Bounds on the lowest ²Σ⁺ and ⁴Σ⁺ levels of HeH₅⁴⁺ (line, R = 2 bohr)

Three electrons move in the continuum around fixed nuclei: H(1), H(2), He, H(3), H(4) and H(5) lie on a line in that order, with spacing R, where R = 2. In atomic units Ĥ = h₁ + h₂ + h₃ + 1/r₁₂ + 1/r₁₃ + 1/r₂₃, with h = −∇²/2 − 1/r_H(1) − 1/r_H(2) − 2/r_He − 1/r_H(3) − 1/r_H(4) − 1/r_H(5). Energies omit the nuclear repulsion, 3·1/2 + 2·2/2 + 2·1/4 + 2·2/4 + 2·1/6 + 2/6 + 2·1/8 + 1/10 ≈ 6.017. The point group is C∞v, of whose rotations about the z axis only multiples of 45° are used to sort the states. In each of the sectors ²Σ⁺ (totally symmetric) and ⁴Σ⁺, the levels are E₀ ≤ E₁ ≤ …, with each multiplet counted once. Enclose E₀.

Bounds are rounded outwards (lower ones and ρ down, upper ones up). Percentage gaps come from the printed numbers.

The simplest bound unites the centres. With the hydrogen-like g_A = −∇²/2 − 7/r_A, h = (1/7)g_H(1) + (1/7)g_H(2) + (2/7)g_He + (1/7)g_H(3) + (1/7)g_H(4) + (1/7)g_H(5), so dropping the repulsion and filling each g's shells gives at least −55.125 for doublets (1s² 2s) and −36.75 for quartets (1s 2s 2p). The states of h below −1.06 are counted by the eigenvalues above 1 of its Birman–Schwinger kernel. Expanding that in 3036 Sturmians, with a bound on the rest, shows that eigenvalue number 25 is at most 0.993, so there are only 24: 10×σ + 5×π + 2×δ. Gaussian orbitals |i⟩ approximate those, and 5×σ + 2×π more allow for correlation. Bounds on their residuals prove h ≥ Σ eᵢ|i⟩⟨i| − 1.06(1 − P), where P projects on all 33. These are the main ones used below, with their radius about the centre of charge, their mean inverse distance from each kind of centre (which shows where they sit) and their e:

orbital | √⟨r²⟩ | ⟨1/r_H(1)⟩ | ⟨1/r_H(2)⟩ | ⟨1/r_He⟩ | ⟨1/r_H(3)⟩ | ⟨1/r_H(4)⟩ | ⟨1/r_H(5)⟩ | e
1σ | 1.22 | 0.25 | 0.51 | 1.98 | 0.51 | 0.25 | 0.17 | −3.679
2σ | 2.14 | 0.21 | 0.41 | 0.51 | 0.99 | 0.53 | 0.25 | −2.566
3σ | 3.11 | 0.45 | 0.98 | 0.54 | 0.38 | 0.33 | 0.18 | −2.373
4σ | 3.53 | 0.18 | 0.24 | 0.37 | 0.56 | 0.88 | 0.55 | −2.103
1π | 2.2 | 0.23 | 0.40 | 0.62 | 0.44 | 0.26 | 0.17 | −1.929
5σ | 4.4 | 0.90 | 0.52 | 0.41 | 0.24 | 0.19 | 0.18 | −1.764
1δ | 3.2 | 0.20 | 0.29 | 0.37 | 0.33 | 0.24 | 0.17 | −1.316

Without repulsion a configuration has its bare energy, the sum of its e. Bazley's projection restores part of the repulsion: by Cauchy–Schwarz, 1/r₁₂ is at least the operator that is (Q r₁₂ Q)⁻¹ on a set Q of orbital pairs and 0 elsewhere. One use of it is to split Ĥ into pairs, as half the sum of hᵢ + hⱼ + 2/rᵢⱼ. Each term is then above −5.518 (³Σ⁺) as a triplet and −5.609 (¹Σ⁺) as a singlet. That gives (3/4)(−5.518 − 5.609) ≥ −8.346 for doublets, which have on average 3/2 pairs of each kind, and (3/2)(−5.518) ≥ −8.277 for quartets, whose three pairs are all triplets. With the three projected repulsions kept together, a state with an electron outside P is only known to lie above the other two electrons' bound plus that electron's −1.06. That is a ceiling on the bounds, at −6.361 − 1.06 = −7.421 for doublets and −5.841 − 1.06 = −6.901 for quartets. With all pairs in Q, the sectors with the lowest bounds are:

sector | lowest configuration | bare | configurations | E₀ ≥
²Σ⁺ | (1σ)² 2σ | −3.679 − 3.679 − 2.566 = −9.924 | 2013 | −8.190
²Π | (1σ)² 1π | −3.679 − 3.679 − 1.929 = −9.287 | 2394 | −7.429
²Δ | (1σ)² 1δ | −3.679 − 3.679 − 1.316 = −8.674 | 1391 | ceiling
²Σ⁻ | 1σ (1π)² | −3.679 − 1.929 − 1.929 = −7.537 | 893 | ceiling
⁴Σ⁺ | 1σ 2σ 3σ | −3.679 − 2.566 − 2.373 = −8.618 | 827 | −7.602
⁴Π | 1σ 2σ 1π | −3.679 − 2.566 − 1.929 = −8.174 | 1120 | −6.996
⁴Δ | 1σ 2σ 1δ | −3.679 − 2.566 − 1.316 = −7.561 | 625 | ceiling
⁴Σ⁻ | 1σ (1π)² | −3.679 − 1.929 − 1.929 = −7.537 | 507 | ceiling
⁴Φ | 1σ 1π 1δ | −3.679 − 1.929 − 1.316 = −6.924 | 259 | ceiling

The next bare energies in ²Σ⁺ are (1σ)² 3σ at −9.731, (1σ)² 4σ at −9.461 and (1σ)² 5σ at −9.122. The next bare energies in ⁴Σ⁺ are 1σ 2σ 4σ at −8.348, 1σ 3σ 4σ at −8.155 and 1σ 2σ 5σ at −8.009. With Q limited to pairs of the lowest orbitals (120 s in all), the ceiling and the first two levels' bounds are:

orbitals | ²Σ⁺ ceiling | E₀ ≥ | E₁ ≥ | ⁴Σ⁺ ceiling | E₀ ≥ | E₁ ≥
2 | −7.517 | −8.831 | −8.561 | −7.113 | −8.231 | −8.157
3 | −7.504 | −8.548 | −8.238 | −6.916 | −7.960 | −7.774
4 | −7.498 | −8.273 | −8.203 | −6.911 | −7.625 | −7.616
7 | −7.488 | −8.265 | −8.076 | −6.909 | −7.620 | −7.497
11 | −7.478 | −8.252 | −8.019 | −6.907 | −7.616 | −7.344
18 | −7.474 | −8.247 | −8.014 | −6.906 | −7.615 | −7.342
24 | −7.468 | −8.240 | −8.004 | −6.904 | −7.609 | −7.331
28 | −7.452 | −8.222 | −7.989 | −6.903 | −7.607 | −7.328
33 | −7.421 | −8.190 | −7.956 | −6.901 | −7.602 | −7.322

For a normalized ψ of K symmetrized correlated Gaussians, λ = ⟨Ĥ⟩ is an upper bound and r = (Ĥ − λ)ψ is the residual. If λ < ρ ≤ E₁, then (Ĥ − E₀)(Ĥ − ρ) ≥ 0, which gives Temple's E₀ ≥ λ − ‖r‖²/(ρ − λ). Even with half its kinetic energy, h is certified to stay above −7.5. So with T the electrons' kinetic energy and any s > 0, Ĥ + c ≥ (T + s)/2 for c = 22.5 + s/2. Dividing the product by Ĥ + c discounts the residual's short wavelengths, and gives the weighted bound E₀ ≥ λ − μ(ρ + c)/(ρ − λ) for a certified μ ≥ 2⟨r|(T + s)⁻¹|r⟩. Both norms are rounded up far enough to cover the rounding of λ.

²Σ⁺ has ρ = −7.956, s = 5 and c = 25:

K | λ | ‖r‖² | μ | Temple's bound | weighted bound | seconds
4 | −7.701 | 5.54 | 0.142 | no bound | no bound | 0.2
8 | −7.786 | 4.77 | 0.103 | no bound | no bound | 0.5
16 | −8.032 | 4.81 | 0.0884 | −71.4 | −27.857 | 1.2
32 | −8.077 | 2.86 | 0.0319 | −31.8 | −12.571 | 3.1
64 | −8.094 | 1.66 | 0.0121 | −20.2 | −9.589 | 12
128 | −8.100 | 1.02 | 0.00417 | −15.19 | −8.594 | 42
256 | −8.102 | 0.606 | 0.00114 | −12.26 | −8.236 | 160

In the last row ρ − λ = 0.146, so the weighted bound subtracts 0.00114·17.044/0.146 ≤ 0.134.

⁴Σ⁺ has ρ = −7.322, s = 5 and c = 25:

K | λ | ‖r‖² | μ | Temple's bound | weighted bound | seconds
4 | −7.360 | 5.53 | 0.187 | −152.9 | −94.355 | 0.1
8 | −7.474 | 4.08 | 0.104 | −34.4 | −19.570 | 0.4
16 | −7.527 | 3.31 | 0.0588 | −23.7 | −12.598 | 0.9
32 | −7.556 | 2.32 | 0.0280 | −17.48 | −9.672 | 2.6
64 | −7.570 | 1.56 | 0.0118 | −13.87 | −8.412 | 9.5
128 | −7.576 | 0.960 | 0.00411 | −11.36 | −7.863 | 34
256 | −7.5778 | 0.480 | 0.00109 | −9.46 | −7.6532 | 160

In the last row ρ − λ = 0.2558, so the weighted bound subtracts 0.00109·17.678/0.2558 ≤ 0.0754.

Here are the lower bounds together. In brackets is each one's gap to the best upper bound, relative to the ionization energy (the ion's ground energy, from a separate trial function, less this level's upper bound: −6.284 + 8.102 = 1.818 for ²Σ⁺) and the mean electron repulsion (0.913 for ⁴Σ⁺).

method | ²Σ⁺ | ⁴Σ⁺
united centres | −55.125 (2587%) | −36.75 (3195%)
bare | −9.924 (100%) | −8.618 (114%)
pairs | −8.346 (13%) | −8.277 (77%)
Bazley, 33 orbitals | −8.190 (4.8%) | −7.602 (2.7%)
Temple | −12.26 (229%) | −9.46 (206%)
weighted | −8.236 (7.4%) | −7.6532 (8.3%)
E₀ ∈ | [−8.190, −8.102] | [−7.602, −7.5778]

⁴Σ⁺ − ²Σ⁺ is in [0.500, 0.6122], and the first row whose bound on ⁴Σ⁺ proves that order is "Bazley, 33 orbitals". Adding at least 6.016 for the centres puts ²Σ⁺ above −2.174, at least 1.173 above separated ground-state He + H + H⁺ + H⁺ + H⁺ + H⁺ (at most −(2 − 5/16)² − 1/2 ≤ −3.347, by a screened 1s² trial function). Adding at least 6.016 for the centres puts ⁴Σ⁺ above −1.586, at least 1.414 above separated ground-state He⁺ + H + H + H⁺ + H⁺ + H⁺ (−2 − 1/2 − 1/2 = −3). The lowest doublet is ²Σ⁺, as the same methods give ²Π ≥ −7.429 and at least −7.421 in every other sector. The lowest quartet is ⁴Σ⁺, as the same methods give ⁴Π ≥ −6.996 and at least −6.901 in every other sector. The last trial functions have these means, which are not bounds (Σ runs over the electrons or their pairs, and equivalent centres are averaged):

state | kinetic energy | r₁₂ | Σ1/rᵢⱼ | Σ1/r_H(1) | Σ1/r_H(2) | Σ1/r_He | Σ1/r_H(3) | Σ1/r_H(4) | Σ1/r_H(5)
²Σ⁺ | 3.508 | 3.16 | 1.480 | 0.667 | 1.308 | 3.585 | 1.671 | 1.461 | 0.814
⁴Σ⁺ | 3.435 | 4.09 | 0.913 | 1.036 | 1.750 | 2.762 | 1.551 | 1.340 | 0.725